Building Bazley's bound for ¹A′, ³A′ and ³A″ in LiHeH⁴⁺ (triangle with sides R and 3R/2 at 60°, R = 1.25 bohr)

Two electrons move in the continuum around fixed nuclei: Li is a distance R from He and H is 3R/2 from it, at an angle of 60°, where R = 1.25. In atomic units Ĥ = h₁ + h₂ + 1/r₁₂, with h = −∇²/2 − 3/r_Li − 2/r_He − 1/r_H. Energies omit the nuclear repulsion, 6/1.25 + 3/1.6536 + 2/1.875 ≈ 7.681. The point group is Cs, with Li at (0.54, 0, 0), He at (−0.54, −0.63, 0) and H at (−0.54, 1.25, 0). In each of the sectors ¹A′ (totally symmetric), ³A′ and ³A″ (transforming like z), the levels are E₀ ≤ E₁ ≤ …, with each multiplet counted once. Which configurations carry the lower bound on E₀?

Bounds are rounded outwards (lower ones down, upper ones up). Gaps and percentages come from the printed numbers.

The states of h below −1.46 are counted by the eigenvalues above 1 of its Birman–Schwinger kernel. Expanding that in 1518 Sturmians, with a bound on the rest, shows that eigenvalue number 14 is at most 0.957, so there are only 13: 9×a′ + 4×a″. Gaussian orbitals |i⟩ approximate those, and 6×a′ + 3×a″ more, marked °, allow for correlation. Bounds on their residuals prove h ≥ Σ eᵢ|i⟩⟨i| − 1.46(1 − P), where P projects on all 22. These are the main ones used below, with their radius about the centre of charge, their mean inverse distance from each kind of centre (which shows where they sit) and their e:

orbital | √⟨r²⟩ | ⟨1/r_Li⟩ | ⟨1/r_He⟩ | ⟨1/r_H⟩ | e
1a′ | 0.748 | 2.88 | 0.92 | 0.61 | −6.790
2a′ | 1.05 | 1.09 | 2.09 | 0.56 | −4.576
3a′ | 1.37 | 0.84 | 0.71 | 1.17 | −3.328
1a″ | 1.39 | 0.90 | 0.76 | 0.56 | −2.958
4a′ | 1.9 | 0.86 | 0.59 | 0.50 | −2.551
5a′ | 1.7 | 0.78 | 0.75 | 0.65 | −2.196
6a′ | 2.0 | 0.59 | 0.68 | 0.60 | −2.038
2a″ | 2.0 | 0.61 | 0.63 | 0.45 | −1.865
4a″ | 2.9 | 0.47 | 0.43 | 0.36 | −1.516
10a′° | 1.8 | 1.34 | 0.77 | 0.58 | −1.202
11a′° | 1.7 | 1.15 | 1.24 | 0.74 | −0.897
13a′° | 1.8 | 0.97 | 1.12 | 1.43 | −0.762
14a′° | 1.8 | 1.57 | 1.23 | 0.48 | −0.505
7a″° | 2.1 | 1.18 | 0.72 | 0.50 | −0.392

Without repulsion a configuration has its bare energy, the sum of its e. A state with an electron outside P is only known to lie above −6.790 − 1.46 = −8.250, a ceiling on every bound from these orbitals. Bazley's projection restores part of the repulsion: by Cauchy–Schwarz, 1/r₁₂ is at least the operator that is (Q r₁₂ Q)⁻¹ on a set Q of configurations and 0 elsewhere, so that replacement lowers every level. A bound is set either by an eigenvalue of the matrix inside Q or by something left outside. Q starts from the lowest configuration. Each later step adds the lowest one outside if that holds the bound down, and otherwise the one that gains most at that step. The first few give a certificate: with their bare energies D on a diagonal and a rounded matrix M ≥ Q r₁₂ Q, completing squares in D + M⁻¹ − x leaves as many negative ones as there are eigenvalues below x. That is done with the exact M⁻¹ and shown rounded, without terms under 0.0005, and rounding M and x can leave it a little below the table's row for the same configurations. The conclusions use each table's last row, and not these short certificates.

¹A′ has 15·16/2 (a′⊗a′) + 7·8/2 (a″⊗a″) = 148 configurations. From above, 256 correlated Gaussians give −11.9669, which leaves 1.6131 to recover from bare (1a′)².

added to Q | its bare energy | bound set by | E₀ ≥ | recovered
(1a′)² | −6.790 − 6.790 = −13.580 | Q's matrix | −12.280 | 80.6%
1a′ 2a′ | −6.790 − 4.576 = −11.366 | Q's matrix | −12.253 | 82.3%
1a′ 4a′ | −6.790 − 2.551 = −9.341 | Q's matrix | −12.228 | 83.8%
1a′ 10a′° | −6.790 − 1.202 = −7.992 | Q's matrix | −12.205 | 85.2%
1a′ 14a′° | −6.790 − 0.505 = −7.295 | Q's matrix | −12.193 | 86.0%
(2a′)² | −4.576 − 4.576 = −9.152 | Q's matrix | −12.184 | 86.5%
1a′ 13a′° | −6.790 − 0.762 = −7.552 | Q's matrix | −12.178 | 86.9%
all 148 |  | Q's matrix | −12.085 | 92.7%

For the first three, with x = −12.231:

rows of M | rows of M⁻¹, to four decimals | diagonal of D + M⁻¹ − x
0.771  −0.193  −0.176 | 1.3815  0.2135  0.1359 | 0.0325
−0.193  1.198  0.080 | 0.2135  0.8704  −0.0193 | 1.7354
−0.176  0.080  1.663 | 0.1359  −0.0193  0.6166 | 3.5066

The quadratic form is about 3.507(v₃ + 0.039v₁ − 0.005v₂)² + 1.735(v₂ + 0.123v₁)² + 0.0008v₁². Outside Q nothing is below 1a′ 3a′ at −10.118, so E₀ ≥ −12.231, against the table's −12.228.

³A′ has 15·14/2 (a′⊗a′) + 7·6/2 (a″⊗a″) = 126 configurations. From above, 256 correlated Gaussians give −10.5778, which leaves 0.7882 to recover from bare 1a′ 2a′.

added to Q | its bare energy | bound set by | E₀ ≥ | recovered
1a′ 2a′ | −6.790 − 4.576 = −11.366 | Q's matrix | −10.655 | 90.2%
2a′ 5a′ | −4.576 − 2.196 = −6.772 | Q's matrix | −10.649 | 91.0%
1a′ 14a′° | −6.790 − 0.505 = −7.295 | Q's matrix | −10.644 | 91.6%
1a′ 6a′ | −6.790 − 2.038 = −8.828 | Q's matrix | −10.637 | 92.5%
2a′ 11a′° | −4.576 − 0.897 = −5.473 | Q's matrix | −10.632 | 93.1%
2a′ 4a′ | −4.576 − 2.551 = −7.127 | Q's matrix | −10.627 | 93.8%
2a′ 10a′° | −4.576 − 1.202 = −5.778 | Q's matrix | −10.620 | 94.6%
all 126 |  | Q's matrix | −10.592 | 98.2%

For the first three, with x = −10.644:

rows of M | rows of M⁻¹, to four decimals | diagonal of D + M⁻¹ − x
1.406  −0.160  −0.147 | 0.7243  0.0565  0.0634 | 0.0023
−0.160  2.026  0.021 | 0.0565  0.4981  −0.0013 | 4.3701
−0.147  0.021  1.661 | 0.0634  −0.0013  0.6077 | 3.9567

The quadratic form is about 4.370(v₂ + 0.013v₁)² + 3.957(v₃ + 0.016v₁)² + 0.0006v₁². Outside Q nothing is below 1a′ 3a′ at −10.118, so E₀ ≥ −10.644.

³A″ has 15·7 (a′⊗a″) = 105 configurations. From above, 256 correlated Gaussians give −8.9941, which leaves 0.7539 to recover from bare 1a′ 1a″.

added to Q | its bare energy | bound set by | E₀ ≥ | recovered
1a′ 1a″ | −6.790 − 2.958 = −9.748 | Q's matrix | −9.075 | 89.3%
1a′ 4a″ | −6.790 − 1.516 = −8.306 | Q's matrix | −9.061 | 91.1%
1a′ 7a″° | −6.790 − 0.392 = −7.182 | Q's matrix | −9.048 | 92.9%
1a″ 4a′ | −2.958 − 2.551 = −5.509 | Q's matrix | −9.042 | 93.6%
1a″ 10a′° | −2.958 − 1.202 = −4.160 | Q's matrix | −9.039 | 94.0%
2a′ 2a″ | −4.576 − 1.865 = −6.441 | Q's matrix | −9.037 | 94.3%
1a′ 2a″ | −6.790 − 1.865 = −8.655 | Q's matrix | −9.034 | 94.7%
all 105 |  | Q's matrix | −9.010 | 97.9%

For the first three, with x = −9.049:

rows of M | rows of M⁻¹, to four decimals | diagonal of D + M⁻¹ − x
1.485  −0.345  −0.188 | 0.7179  0.1225  0.1271 | 0.0189
−0.345  2.782  −0.733 | 0.1225  0.4244  0.1889 | 1.1674
−0.188  −0.733  1.769 | 0.1271  0.1889  0.6571 | 2.5241

The quadratic form is about 2.524(v₃ + 0.050v₁ + 0.075v₂)² + 1.153(v₂ + 0.098v₁)² + 0.0015v₁². Outside Q nothing is below 1a′ 2a″ at −8.655, so E₀ ≥ −9.049, against the table's −9.048.

Taking out of the full Q every configuration with an orbital of one symmetry lowers the bounds by:

orbitals | ¹A′ | ³A′ | ³A″
a′ | 1.495 (to bare (1a′)²) | 0.774 (to bare 1a′ 2a′) | 0.738 (to bare 1a′ 1a″)
a″ | 0.017 | 0.003 | 0.738 (to bare 1a′ 1a″)

The full bounds took 16 s. In the vector that attains each (uncertified), the slack comes from the projected repulsion and from replacing h by e. Those two parts reach from the unrounded bound up to that vector's own true energy, and so need not add up to the gap to the Gaussians' upper bound. That gap is also given relative to the ionization energy (the ion's ground energy, from a separate trial function, less this level's upper bound: −6.788 + 11.966 = 5.178 for ¹A′, −6.788 + 10.577 = 3.789 for ³A′, −6.788 + 8.994 = 2.206 for ³A″).

sector | leading weights | true − projected repulsion | ⟨h₁ + h₂⟩ − bare | gap
¹A′ | (1a′)² 0.965, 1a′ 2a′ 0.023, 1a′ 4a′ 0.0037 | 1.5157 − 1.3911 = 0.1246 | 0.0105 | 0.1181 (2.3%)
³A′ | 1a′ 2a′ 0.995, 1a′ 6a′ 0.0010 | 0.7680 − 0.7581 = 0.0099 | 0.0056 | 0.0142 (0.37%)
³A″ | 1a′ 1a″ 0.977, 1a′ 4a″ 0.011, 1a′ 2a″ 0.0048 | 0.7141 − 0.7016 = 0.0125 | 0.0070 | 0.0159 (0.72%)